A donor in a parabolic dot and a tilted magnetic field

The dot has frequency 0.5 along an axis at sin²θ = 0.5 to z, and 1 across it, and B = 0.5 lies along z. In effective atomic units and without spin, H = ½(p + A)² + 0.3125x² + ½y² + 0.3125z² − 0.375xz − 1/r, with A = (−0.25y, 0.25x, 0). Enclose E, the lowest level with even parity under inversion, in the 3D continuum.

Bounds, including intermediate ones, are rounded outwards (lower ones down, upper ones up). Gaps and percentages come from the printed numbers.

Expanded, H = H₀ − 1/r with H₀ = ½p² + 0.34375x² + 0.53125y² + 0.3125z² − 0.375xz + 0.25L_z. Its normal modes have Ω⁶ − 2.5Ω⁴ + (53/32)Ω² − 0.25 = 0, or Ω = 0.4630, 0.8769 and 1.232. So its spectrum in the sector starts at E₀ ≈ 1.286.

By the diamagnetic inequality, 0.33(p + A)² − 1/r ≥ −0.5/0.66. The rest of H is at least 0.736, so E ≥ −0.022. Giving 0.33p² to the attraction puts its level n = 1 at −0.5/0.66. Then H₀ − 0.33p² has Ω⁶ − 0.9325Ω⁴ + 0.1879Ω² − 0.006015 = 0, or Ω = 0.1985, 0.4801 and 0.8140, so it's at least 0.746. Together, E ≥ −0.012. From above, the trial function e^(−λr) with nℓ, m = 1s, 0 has ⟨H⟩ = 0.5λ² − λ + 1.1875/λ², and λ = 1.6 gives E ≤ 0.144.

To prove E ≥ ε, show that H − ε has no negative eigenvalue. For a share t of the kinetic energy, write H − ε = [t(p² + λ²)/2 − 1/r] + W. The bracket is diagonal in the Sturmians, which are Coulomb functions with the common exponent λ and ⟨1/r⟩ = 1. Its entries are tλn − 1, with n = radial nodes + ℓ + 1, so only the first few are negative. If W ≥ 0, then W ≥ WP(PWP)⁻¹PW for any projector P (Aronszajn), and with P on a few Sturmians that leaves a finite matrix. For one function φ, with w = ⟨s, Wφ⟩ on each Sturmian s, the determinant changes sign, so that one negative eigenvalue is lifted, if ⟨φ, Wφ⟩ + Σw²/(tλn − 1) < 0. Sturmians left out of a table have w = 0.

Take t = 0.449, λ = 2 and ε = 0.054. Then H₀ − 0.2245p² has Ω⁶ − 1.4336Ω⁴ + 0.49783Ω² − 0.034637 = 0, or Ω = 0.3045, 0.6283 and 0.9727, so it's at least 0.95275. That is at least ε + tλ²/2 = 0.952, so W ≥ 0. For the single Sturmian φ with nℓ, m = 1s, 0, which L_z annihilates,
  Wφ = [1.102/r − 2.054 + 0.34375x² + 0.53125y² + 0.3125z² − 0.375xz]φ.
The table has each operator's element between s and φ at λ = 1. By scaling, w is their sum with the weights −2.054/2 = −1.027, 0.34375/2³ ≈ 0.042969, 0.53125/2³ ≈ 0.066406, 0.3125/2³ ≈ 0.039063 and −0.375/2³ = −0.046875, plus 1.102 for s = φ.
s (nℓ, m) | overlap | x² | y² | z² | xz | w | tλn − 1 | w²/(tλn − 1)
1s, 0 | 1 | 1 | 1 | 1 | 0 | 0.2234 | −0.102 | −0.4893
2s, 0 | −√2/2 | −3√2/2 | −3√2/2 | −3√2/2 | 0 | 0.4113 | 0.796 | 0.2125
3s, 0 | 0 | √3 | √3 | √3 | 0 | 0.2571 | 1.694 | 0.03902
3d, 2 | 0 | 3/2 | −3/2 | 0 | 0 | −0.03516 | 1.694 | 7.3e-4
3d, 1 | 0 | 0 | 0 | 0 | −3/2 | 0.07031 | 1.694 | 0.002918
3d, 0 | 0 | −√6/2 | −√6/2 | √6 | 0 | −0.03827 | 1.694 | 8.6e-4
3d, −1 | 0 | 0 | 0 | 0 | 3/2 | −0.07031 | 1.694 | 0.002918
3d, −2 | 0 | 3/2 | −3/2 | 0 | 0 | −0.03516 | 1.694 | 7.3e-4
4s, 0 | 0 | −1/2 | −1/2 | −1/2 | 0 | −0.07422 | 2.592 | 0.0021
4d, 2 | 0 | −√6/4 | √6/4 | 0 | 0 | 0.01435 | 2.592 | 7.9e-5
4d, 1 | 0 | 0 | 0 | 0 | √6/4 | −0.02870 | 2.592 | 3.2e-4
4d, 0 | 0 | 1/2 | 1/2 | −1 | 0 | 0.01562 | 2.592 | 9.4e-5
4d, −1 | 0 | 0 | 0 | 0 | −√6/4 | 0.02870 | 2.592 | 3.2e-4
4d, −2 | 0 | −√6/4 | √6/4 | 0 | 0 | 0.01435 | 2.592 | 7.9e-5
The last column and ⟨φ, Wφ⟩ = 0.2234 add up to −0.0032 < 0. That lifts the bracket's only negative entry, so E ≥ 0.054.

Now P takes all Sturmians with n ≤ N. The upper bound is Rayleigh–Ritz's in the same shells, with its own λ, and both are checked in interval arithmetic.
N | functions | λ | t | lower | upper | gap/binding | seconds, given λ
1 | 1 | 1.9 | 0.481 | 0.0562 | 0.144 | 0.072 | 0.02
2 | 2 | 2.6 | 0.3003 | 0.0592 | 0.087 | 0.023 | 0.02
3 | 8 | 2 | 0.4464 | 0.06216 | 0.0700 | 0.0064 | 0.03
5 | 29 | 3 | 0.2356 | 0.06276 | 0.06324 | 3.9e-4 | 0.06
7 | 72 | 3 | 0.2356 | 0.062896 | 0.062926 | 2.5e-5 | 0.1
10 | 190 | 3 | 0.2356 | 0.06291463 | 0.06291537 | 6.1e-7 | 0.6
With E₀ ≈ 1.285716325, the binding energy obeys 1.22280095 ≤ E₀ − E ≤ 1.22280170, and relative gaps use its lower end. The earlier lower bounds fall short of the best upper one by 6.9% (diamagnetic inequality), 6.1% (shared kinetic energy) and 0.73% (one-function projection).

Perturbation theory from −1/2 adds 1.1875 at first order, and −5.053 (ℓ = 0) and −755/1536 (ℓ = 2) at second order. Its total, −4.86, is below the best lower bound by 403% of the binding energy.

Keeping only the lowest angular momenta, at N = 7 and the same λ, with t searched afresh:
max ℓ | its weight in ψ at N = 10 (uncertified) | lower | upper
0 | 0.9935 | 0.0619 | 0.076
2 | 0.0064 | 0.062876 | 0.06320
4 | 7.8e-5 | 0.062895 | 0.062931

The best Ritz function's moments (uncertified), with the first trial's in brackets, are ⟨1/r⟩ ≈ 1.48 (1.60), ⟨x²⟩ ≈ 0.378 (0.391), ⟨y²⟩ ≈ 0.322 (0.391), ⟨z²⟩ ≈ 0.386 (0.391), ⟨xz⟩ ≈ 0.0558 (0) and ⟨L_z⟩ ≈ −0.00211 (0).

Varying B:
B | E₀ | binding at least | at most
0.175 | 1.254 | 1.2107 | 1.2108
0.35 | 1.268 | 1.2158 | 1.2159
0.5 | 1.286 | 1.2228 | 1.2229
0.7 | 1.319 | 1.2352 | 1.2354

The sector's lowest level of H + gz² is concave in g, and its slope is the mean ⟨z²⟩. So the chords between lower bounds at ±g and E ≤ 0.06291537 enclose that mean.
g | lower at g | lower at −g | mean ≥ | ≤
0.04 | 0.07804655 | 0.04715561 | 0.378 | 0.394
0.004 | 0.06445444 | 0.06136851 | 0.3847 | 0.3868
0.0004 | 0.06306888 | 0.06276025 | 0.3837 | 0.3878